Stability against breakup of a negative biexciton with hole mass 12 and electron mass 1

Five point charges move in continuous three-dimensional space, with H = Σ pᵢ²/2mᵢ + Σᵢ<ⱼ qᵢqⱼ/rᵢⱼ and ħ = 1. Particles 1 to 5 have charges +1, +1, −1, −1, −1 and masses 12, 12, 1, 1, 1. E is the bottom of the spectrum, at zero total momentum. No exclusion principle is imposed, as if identical particles were bosons or all had different internal states. Labels such as 13 name groups of particles. Is there a bound state, and by how much?

All bounds are rounded outwards (lower ones down, upper ones up), with T and the required −V rounded up. Percentages come from the printed numbers and, except the first trial function's, are rounded down.

By the HVZ theorem the continuum starts at the lowest breakup into two fragments. A trial energy proves binding only against lower bounds on those. A fragment with no attraction counts as 0, and a pair with attraction −g/r and ν = 1/mᵢ + 1/mⱼ has −g²/(2ν). Triples are bounded below by a verified local energy (Barta) or by their pairs, and quadruples by a splitting into triples or by H₂'s clamped-nuclei curve. Upper bounds come from Gaussians or from their own breakups. Rounded outwards:
13, 14, 15, 23, 24, 25: g = 1, ν = 13/12, energy [−0.46154, −0.46153]
123, 124, 125: [−0.51359, −0.51222], at least 10% below its pair 13
134, 135, 145, 234, 235, 245: [−0.48932, −0.48513], at least 5.1% below its pair 13
1234, 1235, 1245: [−1.05220, −1.00001]
1345, 2345: [−0.69330, −0.48513]

The breakups, up to symmetry, are:
fragments | their charges | energy
1234 + 5 | 0, −1 | [−1.05220, −1.00001]
134 + 25 | −1, 0 | [−0.95086, −0.94666]
123 + 45 | +1, −2 | [−0.51359, −0.51222]
1345 + 2 | −2, +1 | [−0.69330, −0.48513]
345 + 12 | −3, +2 | 0
The lowest is 1234 + 5.

A first trial function is exp(−Σ aᵢⱼrᵢⱼ²), with a₁₃ = a₁₄ = a₁₅ = a₂₃ = a₂₄ = a₂₅ = 0.065 and the rest zero. Its kinetic energy is (3/2)Σaν ≈ (3/2)(6 × 0.065 × 13/12) ≈ 0.634. Each ⟨1/r⟩ is √(8/(πΩ)), where Ω is the pair's resistance in a network of conductances aᵢⱼ: Ω₁₂ = 10.26, Ω₁₃ = Ω₁₄ = Ω₁₅ = Ω₂₃ = Ω₂₄ = Ω₂₅ = 10.26, Ω₃₄ = Ω₃₅ = Ω₄₅ = 15.38. The potential energy is 0.4982 − 6 × 0.4982 + 3 × 0.4069 ≈ −1.270. The total, about −0.636, is 40% short of −1.05220.

Sums of such Gaussians, symmetrized and with every aᵢⱼ locally optimized as a random search adds terms, under a growing cap on their widths, give in ball arithmetic the upper bounds U. Margins are relative, and rounded down.
Gaussians | U | margin below −1.05220 | below −1.00001 (no proof) | seconds
1 | −0.934 | −11.3% | −6.61% | 0.04
4 | −1.047 | −0.495% | 4.69% | 0.2
12 | −1.078 | 2.45% | 7.79% | 1.1
35 | −1.08380 | 3.00% | 8.37% | 3.3
100 | −1.08475 | 3.09% | 8.47% | 12
300 | −1.08486 | 3.10% | 8.48% | 71

U first passes −1.05220 with 12 Gaussians. The system is bound, by at least 0.0326. A separate splitting of H into triples gives E ≥ −1.9497, so the binding energy is at most 0.950.

In the last trial state (⟨1/r⟩ is rounded so as to raise the energy, and ⟨r⟩ is uncertified):
pairs | qᵢqⱼ | ⟨1/r⟩ | ⟨r⟩ | ⟨r⟩ of the pair alone
12 | +1 | 0.54947 | 2.09 | –
13, 14, 15, 23, 24, 25 | −1 | 0.64672 | 2.41 | 1.63
34, 35, 45 | +1 | 0.38706 | 3.42 | –
Its potential energy is thus V ≤ −2.1696, and its kinetic energy is found to be T ≤ 0.69422/m₁ + 0.69422/m₂ + 0.32306/m₃ + 0.32306/m₄ + 0.32306/m₅. For other masses the same state, best dilated, gives E ≤ −V²/(4T). That proves binding if it's below each breakup whose fragments don't have opposite charges, since a 1/r tail binds any that do. For a fragment of three or more, lighter particles keep the lower bound, and ones f times as heavy at worst multiply it by f. For example:
change | T | E ≤ | those breakups ≥ | verdict
m₁ × 0.8 | 1.0994 | −1.0703 | −1.0522 (1234 + 5) | bound
m₁ × 1.25 | 1.0734 | −1.0963 | −1.3153 (1234 + 5) | undecided
m₃ × 0.8 | 1.1657 | −1.0095 | −1.0522 (1234 + 5) | undecided
m₃ × 1.25 | 1.0203 | −1.1533 | −1.3153 (1234 + 5) | undecided
m₁ and m₂ × 0.8 | 1.1139 | −1.0564 | −1.0522 (1234 + 5) | bound
m₁ and m₂ × 1.25 | 1.0618 | −1.1082 | −1.3153 (1234 + 5) | undecided
m₃, m₄ and m₅ × 0.8 | 1.3272 | −0.8866 | −1.0522 (1234 + 5) | undecided
m₃, m₄ and m₅ × 1.25 | 0.89105 | −1.3206 | −1.3153 (1234 + 5) | bound
At the original masses it's enough that −V ≥ 2.1369 > √(4 × 1.0849 × 1.05220). The repulsions add up to at most 1.711 and can only raise thresholds, so they could all be 1.9% stronger.